Order of two Bloch levels at Γ in a tetragonal lattice with space group P4₂cm

A particle in the infinite continuum has H = −∇² + V, with

V = −0.2 C₁ + 0.6 C₂ + 0.3 C₃
C₁ = cos x + cos y
C₂ = sin x sin y cos z
C₃ = sin 2z

The coordinates are the phases bᵢ·r of the cell's reciprocal basis, so ∇² = ∂x² + ∂y² + 1.5∂z², with energies in units of ħ²b₁²/2m. Reciprocal vectors G = (h, j, l) have integer entries, and |G|² = h² + j² + 1.5l².

At Bloch vector k = (0, 0, 0), sector A is even under (x, y, z) → (−x, y, z + π), and odd under (x, −y, z + π). Sector B is even under (−x, y, z + π), and odd under (−y, −x, z). Bound their lowest levels, E_A and E_B, and Δ = E_B − E_A.

Bounds are rounded outwards (lower ones down, upper ones up). Percentages and bounds on Δ come from the printed numbers.

Term by term V ≥ −(0.2×2 + 0.6×1 + 0.3×1) = −1.3, and subdividing the cell proves V ≥ v = −0.858.

Sector A has symmetrized waves of kinetic energy 1, 2, 2.5, …, of which 13 are needed.

function | kinetic energy t | mean square
f₁ = sin y | 1 | 1/2
f₂ = cos x sin y | 2 | 1/4
f₃ = sin x sin z | 2.5 | 1/4
f₄ = sin x cos z | 2.5 | 1/4
f₅ = sin x cos y cos z | 3.5 | 1/8
f₆ = sin 2y | 4 | 1/2
f₇ = cos 2x sin y | 5 | 1/4
f₈ = sin 2x cos z | 5.5 | 1/4
f₉ = sin x cos 2y cos z | 6.5 | 1/8
f₁₀ = sin y sin 2z | 7 | 1/4
f₁₁ = sin y cos 2z | 7 | 1/4
f₁₂ = cos 2x sin y cos 2z | 11 | 1/8
f₁₃ = sin x sin 3z | 14.5 | 1/4

C₁f₁ = f₂ + (1/2) f₆
C₂f₁ = (1/2) f₄ − (1/2) f₉
C₃f₁ = f₁₀
Vf₁ = −0.2 f₂ + 0.3 f₄ − 0.1 f₆ − 0.3 f₉ + 0.3 f₁₀
C₁f₄ = f₅ + (1/2) f₈
C₂f₄ = (1/4) f₁ − (1/4) f₇ + (1/4) f₁₁ − (1/4) f₁₂
C₃f₄ = (1/2) f₃ + (1/2) f₁₃
Vf₄ = 0.15 f₁ + 0.15 f₃ − 0.2 f₅ − 0.15 f₇ − 0.1 f₈ + 0.15 f₁₁ − 0.15 f₁₂ + 0.15 f₁₃

So f₁ has energy θ = 1, and squared couplings (after normalization) w₂ = 0.2²/2 = 0.02, w₄ = 0.3²/2 = 0.045, w₆ = 0.1² = 0.01, w₉ = 0.3²/4 = 0.0225 and w₁₀ = 0.3²/2 = 0.045. Orthogonal to f₁ and f₄, H ≥ t + v ≥ 2 − 0.858 = 1.142. So E = 0.877 is a lower bound if the Schur complement of H − E on f₁ and f₄ is nonnegative. Each other function lowers that by at most the product of its couplings over t + v − E, which leaves 1/2 × [[a, b], [b, c]], with
a = 0.123 − 0.02/0.265 − 0.01/2.265 − 0.0225/4.765 − 0.045/5.265 ≥ 0.0298
c = 0.8115 − 0.01125/0.765 − 0.01/1.765 − 0.01125/3.265 − 0.005/3.765 − 0.01125/5.265 − 0.005625/9.265 − 0.01125/12.765 ≥ 0.7827
b = 0.15
As a > 0 and ac ≥ b², E_A ≥ 0.877. From above, f₁ + u f₄ has energy (1 + 0.3 u + 1.25 u²)/(1 + 0.5 u²), and u = −0.2 gives E_A ≤ 0.971.

Sector B starts at t = 1, 4, 5, …, of which eight are needed.

function | t | mean square
g₁ = cos x − cos y | 1 | 1
g₂ = cos 2x − cos 2y | 4 | 1
g₃ = sin 2x sin y cos z − sin x sin 2y cos z | 6.5 | 1/4
g₄ = sin 2x sin y sin z − sin x sin 2y sin z | 6.5 | 1/4
g₅ = cos x sin 2z − cos y sin 2z | 7 | 1/2
g₆ = cos 2x sin 2z − cos 2y sin 2z | 10 | 1/2
g₇ = sin 2x sin y sin 3z − sin x sin 2y sin 3z | 18.5 | 1/4
g₈ = cos x cos 4z − cos y cos 4z | 25 | 1/2

C₁g₁ = (1/2) g₂
C₂g₁ = (1/2) g₃
C₃g₁ = g₅
Vg₁ = −0.1 g₂ + 0.3 g₃ + 0.3 g₅
C₁g₅ = (1/2) g₆
C₂g₅ = (1/4) g₄ + (1/4) g₇
C₃g₅ = (1/2) g₁ − (1/2) g₈
Vg₅ = 0.15 g₁ + 0.15 g₄ − 0.1 g₆ + 0.15 g₇ − 0.15 g₈

Here θ = 1, and w₂ = 0.1² = 0.01, w₃ = 0.3²/4 = 0.0225 and w₅ = 0.3²/2 = 0.045. Keeping g₁ and g₅, with E = 0.983 below 4 − 0.858:
a = 0.017 − 0.01/2.159 − 0.0225/4.659 ≥ 0.00753
c = 3.0085 − 0.005625/4.659 − 0.005/8.159 − 0.005625/16.659 − 0.01125/23.159 ≥ 3.00585
b = 0.15
As a > 0 and ac ≥ b², E_B ≥ 0.983. From above, g₁ + u g₅ has energy (1 + 0.3 u + 3.5 u²)/(1 + 0.5 u²), and u = −0.05 gives E_B ≤ 0.9926.

So far 0.012 ≤ Δ ≤ 0.1156, which already puts A lower. Now let P project on a sector's n functions of least kinetic energy, listed above or not. Ritz's upper bound ignores the rest. Schur's lower bound keeps the couplings to them, but lowers V to −0.858 among them. Aronszajn's lowers W = V + 0.858 ≥ 0 to WP(PWP)⁻¹PW, and also bounds the second level, which Temple's inequality needs.

sector | n | Ritz (upper) | Schur | Aronszajn | Temple | (upper − best lower)/splitting | time
A | 1 | 1.00 | 0.85 | 0.87 | 0.32 | 267% | 4 ms
A | 4 | 0.952 | 0.933 | 0.933 | 0.875 | 39% | 4 ms
A | 9 | 0.949 | 0.934 | 0.934 | 0.882 | 31% | 4 ms
A | 20 | 0.93645 | 0.93630 | 0.93630 | 0.93502 | 0.31% | 5 ms
A | 47 | 0.9363194 | 0.9363132 | 0.9363132 | 0.9362172 | 0.013% | 8 ms
A | 104 | 0.93631356 | 0.93631351 | 0.93631351 | 0.93631264 | 0.00010% | 20 ms
B | 1 | 1.000 | 0.981 | 0.982 | 0.964 | 37% | 4 ms
B | 3 | 0.997 | 0.983 | 0.983 | 0.973 | 29% | 4 ms
B | 7 | 0.985096 | 0.985068 | 0.985068 | 0.984999 | 0.057% | 3 ms
B | 16 | 0.9850758 | 0.9850699 | 0.9850699 | 0.9850415 | 0.012% | 5 ms
B | 37 | 0.9850714 | 0.9850701 | 0.9850701 | 0.9850619 | 0.0027% | 7 ms
B | 82 | 0.98507020 | 0.98507019 | 0.98507019 | 0.98507018 | 2.1×10⁻⁵% | 15 ms

Hence 0.04875663 ≤ Δ ≤ 0.04875669, and A is lower. Among all the levels at this k (uncertified), E_A is shared by bands 2 and 3.

First-order perturbation theory gives Δ = 0, missing the splitting. Second order gives 1 − 0.02/1 − 0.045/1.5 − 0.01/3 − 0.0225/5.5 − 0.045/6 ≈ 0.93507576 for A, which is provably too low, by about 2.5% of |Δ|. For B it gives 1 − 0.01/3 − 0.0225/5.5 − 0.045/6 ≈ 0.98507576, which is provably too high, by about 0.011% of |Δ|.

Against E_A ≈ 0.93631, at n = 9 the Ritz value, 0.94811, is 0.01180 too high and the Schur bound, 0.93444, is 0.00187 too low. The omitted part of the state has mean kinetic energy 6.8 and mean potential −0.08 (uncertified), where the bound assumes −0.858. Giving every omitted function the least of their kinetic energies, 5.5, makes the Schur bound 0.92950, which multiplies its error by 3.6. Using the floor −1.3 instead makes the Schur bound 0.93311, which multiplies its error by 1.7.